Local energies of the spin-½ XX chain with a field along x

Each site n ∈ ℤ has a spin Sₙ of length ½ (ħ = 1), and

H = Σₙ [SˣₙSˣₙ₊₁ + SʸₙSʸₙ₊₁ − 0.5 Sˣₙ].

Bound the ground-state energy per site, e, by Barta's inequality with Jastrow functions.

Bounds are rounded outwards (lower ones down, upper ones up), but a fraction's decimal after ≈ is rounded to the nearest. Gaps come from the printed bounds.

No pattern of turns by π about z, repeating every one or two sites, makes all off-diagonal elements negative. So replace each by minus its size, which gives an energy e′ ≤ e. The gaps below include e − e′. The ground state is then nonnegative, so for any ψ > 0, e′ is an average of the local energy Hψ/ψ per site over configurations, and at least its minimum.

For ψ = 1 the local energy is −0.25 on the repeated pattern ↑, −0.75 on ↑↓, −7/12 on ↑↑↓ and −0.5 on ↑↑↑↓, and a search of all patterns finds nothing lower than −0.75.

For ψ = Πₙ u^(2 SᶻₙSᶻₙ₊₁), lowering Sᶻₙ and raising Sᶻₙ₊₁ multiplies ψ by u^(−2Sᶻₙ₋₁ + 2Sᶻₙ₊₂); lowering Sᶻₙ, by u^(−2Sᶻₙ₋₁ − 2Sᶻₙ₊₁) (with the values before the move).

pattern | local energy | at u = 7/8
↑ | −0.25u⁻² | −0.3265
↑↓ | −0.75u² | −0.5742
↑↑↓ | −0.5 − (1/12)u² | −0.5638
↑↑↑↓ | −0.375 − 0.0625(u⁻² + u²) | −0.5045
↑↑↓↓ | −0.25 − 0.25u⁻² | −0.5765

Each piece of the local energy depends on at most four consecutive spins, so a configuration is a path through overlapping words, and the lowest is a cycle. The table shows a few, including the lowest from a search of them all, the pattern ↑↑↓↓, so e ≥ −113/196 ≈ −0.5765.

A matrix-product state of bond dimension 32 gives e ≤ −0.3344. Each row below optimizes one factor for every product of z components of its type and of even degree. The factors printed above were simplified, so a row of the same type can do better. A gap is the distance to −0.3344 as a fraction of |e| ≈ 0.3344.

products | factors | e ≥ | gap | some lowest patterns | time
pairs, distance ≤ 1 | 1 | −0.576 | 72% | ↑↓, ↑↑↓↓ | 0.01 s
pairs, distance ≤ 2 | 2 | −0.555 | 66% | ↑↓, ↑↑↓↓, ↑↑↑↓↓↓ | 0.01 s
pairs, distance ≤ 3 | 3 | −0.540 | 61% | ↑↓, ↑↑↑↓↓↓, ↑↑↓↑↓↓ | 0.01 s
pairs, distance ≤ 4 | 4 | −0.537 | 61% | ↑↓, ↑↑↓↓, ↑↑↓↑↓↓ | 0.01 s
pairs, distance ≤ 5 | 5 | −0.535 | 60% | ↑, ↑↓, ↑↑↓↓ | 0.03 s
pairs, distance ≤ 6 | 6 | −0.535 | 60% | ↑, ↑↓, ↑↑↓↓ | 0.07 s
degree ≤ 4, distance ≤ 5 | 15 | −0.533 | 59% | ↑, ↑↓, ↑↑↓↓ | 0.1 s
degree ≤ 4, distance ≤ 6 | 26 | −0.532 | 59% | ↑↓, ↑↑↓↓, ↑↑↓↑↓↓↑↓ | 0.5 s

So local energies and that state give −0.532 ≤ e ≤ −0.3344. The lower bound comes from the optimized factors of the row “degree ≤ 4, distance ≤ 6”, by a separate certificate that is not printed. For comparison, locally translation-invariant density matrices on six spins give e ≥ −0.3424 (0.09 s), a gap of 0.0080, which is 25 times narrower than the 0.1976 of local energies. Altogether, with those density matrices, −0.3424 ≤ e ≤ −0.3344.